Bounds on the charge gap of 5-aminopentadienal in the Pariser–Parr–Pople model

The molecule is C₅H₇NO, with the SMILES NC=CC=CC=O. Its seven heavy atoms, numbered in that order, have one π orbital each, and the six bonds are 1–2–…–7. The Hamiltonian is H = −t Σ hᵢⱼ + Σ εᵢnᵢ + U Σ nᵢ↑nᵢ↓ + Σ Vᵢⱼ(nᵢ − zᵢ)(nⱼ − zⱼ), where hᵢⱼ = Σσ (c†ᵢσ cⱼσ + h.c.) hops along a bond. Here t = 2.4 eV and U = 11.26 eV. The site energy εᵢ is −10 eV on nitrogen 1, −4 eV on oxygen 7, and 0 elsewhere. The core charge zᵢ is 2 on atom 1, and 1 elsewhere. The geometry is idealized as flat, with bonds of 1.4 Å and 120° angles; 1–2–3–4, 2–3–4–5, 3–4–5–6 and 4–5–6–7 are trans. The last sum has each pair of atoms once. At r Å apart, Vᵢⱼ is Ohno's form U/√(1 + (Ur/14.4)²) rounded to 0.01 eV, which at the shortest distances gives 7.59 eV at 1.40 Å, 5.25 eV at 2.425 Å and 3.67 eV at 3.704 Å.

E(N) is the lowest energy of this finite lattice model with N π electrons and any spin. We bound Δ = E(9) + E(7) − 2E(8), the model's ionization energy less its electron affinity.

Bounds are rounded outwards (lower ones down, upper ones up). Differences and percentages come from the printed numbers.

The Hückel levels are −10.576, −5.435, −3.807, −1.780, 0.586, 2.752 and 4.260 eV, so eight free electrons close a shell below a gap of 2.366 eV. Atom by atom, the frontier orbitals are (0.14, −0.47, −0.48, 0.11, 0.56, 0.31, −0.33) at −1.780 eV and (0.13, −0.56, 0.01, 0.56, −0.15, −0.52, 0.27) at 0.586 eV. The interaction alone is least for occupations such as 0211111, 1211111 and 1211112, with 7, 8 and 9 electrons.

energy | N = 7 | N = 8 | N = 9 | second difference
free electrons | −41.416 | −43.196 | −42.610 | 2.366
least interaction energy | −3.92 | 3.67 | 15.29 | 4.03
best determinant found (upper bounds) | −28.095 | −25.900 | −17.096 | 6.609
Lanczos vector (upper bounds) | −28.797 | −26.678 | −17.566 | 6.993

The Lanczos vectors have spins 1/2, 0 and 1/2. To prove Δ > 0, lower bounds on E(7) and E(9) must add up to more than 2×(−26.678) = −53.356 eV. For each N we minimize ⟨H⟩ over moments for which ⟨A†B⟩ is a positive semidefinite matrix and ⟨A†(Σnᵢ − N)⟩ = 0, and verify the dual solution in interval arithmetic. For N = 7 and 9 every multiplet has a member with total Sᶻ = ½, so that is fixed too. Rung 0 draws A and B from 1, cᵢσ, nᵢ, nᵢ↑nᵢ↓, cᵢ↑cᵢ↓ and the spins Sᵢ, and each later rung adds a family, all together with adjoints, spin-rotated images and i ↔ j.

rung | added | most moments | seconds | E(7) ≥ | E(8) ≥ | E(9) ≥ | Δ ≥ | Δ ≤
0 | – | 294 | 0.4 | −33.654 | −31.048 | −21.343 | −1.641 | 15.733
1 | nᵢ↓cᵢ↑ on the 7 atoms | 420 | 0.5 | −30.889 | −28.742 | −19.567 | 2.900 | 11.121
2 | c†c and cc on all 21 pairs (the D, Q and G conditions) | 2100 | 41 | −28.913 | −26.782 | −17.627 | 6.816 | 7.201
3 | Sᶻᵢcⱼ↑ + S⁻ᵢcⱼ↓ on the 6 bonds | 2330 | 46 | −28.912 | −26.776 | −17.627 | 6.817 | 7.189
4 | nᵢcⱼ↑ on the 6 bonds | 2750 | 50 | −28.899 | −26.764 | −17.620 | 6.837 | 7.165
5 | c†ⱼ↓cᵢ↑cᵢ↓ on the 6 bonds | 3320 | 67 | −28.882 | −26.747 | −17.615 | 6.859 | 7.131
6 | Sᶻᵢcₖ↑ + S⁻ᵢcₖ↓ on the 5 pairs i, k two bonds apart | 3904 | 89 | −28.874 | −26.739 | −17.610 | 6.872 | 7.115

Rung 1 is the first to prove Δ > 0. By the last, eight electrons are favoured over both 7 and 9 for every chemical potential between −26.678 + 28.874 = 2.196 and −17.610 + 26.678 = 9.068 eV. From rung 1 on, the interaction provably widens the free gap of 2.366 eV. Rung 2 shows that the determinants' 6.609 eV is too low. The last brackets on the three energies are 0.077, 0.061 and 0.044 eV wide, which makes that on Δ 0.243 eV wide, or 3.5% of the trial states' |Δ|.

Rung 4 gives these bounds when it is told less about the sector.

rung 4 with | E(7) ≥ | E(8) ≥ | E(9) ≥ | Δ ≥ | Δ ≤
no condition on Sᶻ | −29.001 | −26.764 | −17.717 | 6.638 | 7.165
only ⟨Σnᵢ⟩ = N | −29.004 | −26.766 | −17.720 | 6.632 | 7.169

These are some of the last rung's uncertified moments, with the trial states' in brackets.

moment | N = 7 | N = 8 | N = 9
⟨n₁⟩ | 1.334 (1.332) | 1.718 (1.728) | 1.851 (1.851)
⟨n₂⟩ | 0.933 (0.926) | 1.020 (1.019) | 1.205 (1.200)
⟨n₃⟩ | 0.975 (0.972) | 1.127 (1.131) | 1.109 (1.105)
⟨n₄⟩ | 0.911 (0.912) | 0.923 (0.920) | 1.081 (1.081)
⟨n₅⟩ | 0.874 (0.877) | 1.072 (1.069) | 1.191 (1.197)
⟨n₆⟩ | 0.734 (0.733) | 0.674 (0.666) | 0.811 (0.807)
⟨n₇⟩ | 1.238 (1.248) | 1.467 (1.466) | 1.753 (1.759)
Σ⟨nᵢ↑nᵢ↓⟩ | 1.377 (1.404) | 2.145 (2.169) | 2.805 (2.822)